The order of the low levels of FN¹⁴⁺ at R = 1 bohr

Two electrons move in the continuum around fixed nuclei: F and N are a distance R apart, where R = 1. In atomic units Ĥ = h₁ + h₂ + 1/r₁₂, with h = −∇²/2 − 9/r_F − 7/r_N. Energies omit the nuclear repulsion, 63/1 = 63. The point group is C∞v, of whose rotations about the z axis only multiples of 45° are used to sort the states. Levels are numbered 1¹Σ⁺, 2¹Σ⁺, … in each sector. How much of their order can be proved?

Bounds are rounded outwards (lower ones down, upper ones up). Gaps come from the printed numbers.

The states of h below −7.43 are counted by the eigenvalues above 1 of its Birman–Schwinger kernel. Expanding that in 1300 Sturmians, with a bound on the rest, shows that eigenvalue number 23 is at most 0.983, so there are only 22: 8×σ + 5×π + 2×δ. Gaussian orbitals |i⟩ approximate those, and 4×σ + 2×π more allow for correlation. Bounds on their residuals prove h ≥ Σ eᵢ|i⟩⟨i| − 7.43(1 − P), where P projects on all 30. These are the main ones used below, with their radius about the centre of charge, their mean inverse distance from each kind of centre (which shows where they sit) and their e:

orbital | √⟨r²⟩ | ⟨1/r_F⟩ | ⟨1/r_N⟩ | e
1σ | 0.473 | 9.00 | 1.00 | −47.560
2σ | 0.598 | 1.02 | 6.99 | −33.738
3σ | 0.496 | 2.24 | 1.86 | −19.317
1π | 0.664 | 2.13 | 1.16 | −17.148
4σ | 0.90 | 2.36 | 0.79 | −15.418
2π | 0.81 | 1.32 | 1.78 | −13.760

Without repulsion a configuration has its bare energy, the sum of its e. A state with an electron outside P is only known to lie above −47.560 − 7.43 = −54.990, a ceiling on every bound from these orbitals. Bazley's projection restores part of the repulsion: by Cauchy–Schwarz, 1/r₁₂ is at least the operator that is (Q r₁₂ Q)⁻¹ on a set Q of configurations and 0 elsewhere, so that replacement lowers every level. Here Q holds all 900 products, and the true Ĥ in the same space gives upper bounds (8.0 s). Each gap is relative to the level's distance below the one-electron ion at −47.518.

level | leading configuration (uncertified) | its bare energy | lower | upper | gap
1¹Σ⁺ | (1σ)² over 99% | −47.560 − 47.560 = −95.120 | −90.253 | −89.555 | 1.7%
1³Σ⁺ | 1σ 2σ over 99% | −47.560 − 33.738 = −81.298 | −80.275 | −80.074 | 0.62%
2¹Σ⁺ | 1σ 2σ over 99% | −47.560 − 33.738 = −81.298 | −80.272 | −80.070 | 0.62%
2³Σ⁺ | 1σ 3σ over 99% | −47.560 − 19.317 = −66.877 | −65.082 | −64.980 | 0.58%
3¹Σ⁺ | 1σ 3σ 99% | −47.560 − 19.317 = −66.877 | −64.868 | −64.673 | 1.1%
4¹Σ⁺ | (2σ)² 99% | −33.738 − 33.738 = −67.476 | −63.668 | −62.977 | 4.5%
1³Π | 1σ 1π 97% | −47.560 − 17.148 = −64.708 | −62.917 | −62.821 | 0.63%
1¹Π | 1σ 1π 95% | −47.560 − 17.148 = −64.708 | −62.790 | −62.641 | 0.99%
3³Σ⁺ | 1σ 4σ 98% | −47.560 − 15.418 = −62.978 | −61.171 | −61.074 | 0.72%
5¹Σ⁺ | 1σ 4σ 97% | −47.560 − 15.418 = −62.978 | −60.952 | −60.755 | 1.5%
2³Π | 1σ 2π 97% | −47.560 − 13.760 = −61.320 | −60.090 | −59.991 | 0.79%
2¹Π | 1σ 2π 95% | −47.560 − 13.760 = −61.320 | −60.016 | −59.874 | 1.1%

The same calculation puts every other level at −59.411 or above, so exactly 5·1 + 2·2 + 3·3 + 2·6 = 30 states lie lower, counting each level's spin and spatial degeneracy. The proved order is 1¹Σ⁺ < {1³Σ⁺, 2¹Σ⁺} < 2³Σ⁺ < 3¹Σ⁺ < 4¹Σ⁺ < 1³Π < 1¹Π < 3³Σ⁺ < 5¹Σ⁺ < {2³Π, 2¹Π}, with overlapping enclosures in braces. Repulsion puts 3¹Σ⁺ below 4¹Σ⁺, although 1σ 3σ starts 0.599 above (2σ)².

Separate Temple–Lehmann bounds with correlated Gaussians narrow 1¹Σ⁺ to [−89.5766037, −89.5765085], 1³Σ⁺ to [−80.079960, −80.079687], 2¹Σ⁺ to [−80.07557, −80.07530] and 1³Π to [−62.83472, −62.82896]. That sharpens the order to 1¹Σ⁺ < 1³Σ⁺ < 2¹Σ⁺ < 2³Σ⁺ < 3¹Σ⁺ < 4¹Σ⁺ < 1³Π < 1¹Π < 3³Σ⁺ < 5¹Σ⁺ < {2³Π, 2¹Π}.

Where one configuration makes up at least half of both a triplet and a singlet of the same symmetry, the best of these enclosures test Hund's rule. The means are those of the pure configuration in each spin:

configuration | levels | ⟨r₁₂⟩ | ⟨1/r₁₂⟩ | singlet − triplet | lower level
1σ 2σ | 1³Σ⁺, 2¹Σ⁺ | 1.01, 1.01 | 1.03, 1.03 | [0.004117, 0.004660] | triplet
1σ 3σ | 2³Σ⁺, 3¹Σ⁺ | 0.637, 0.614 | 1.88, 2.23 | [0.112, 0.409] | triplet
1σ 1π | 1³Π, 1¹Π | 0.632, 0.605 | 1.94, 2.21 | [0.03896, 0.19372] | triplet
1σ 4σ | 3³Σ⁺, 5¹Σ⁺ | 0.631, 0.612 | 1.90, 2.29 | [0.122, 0.416] | triplet
1σ 2π | 2³Π, 2¹Π | 0.989, 0.981 | 1.25, 1.34 | [−0.025, 0.216] | undecided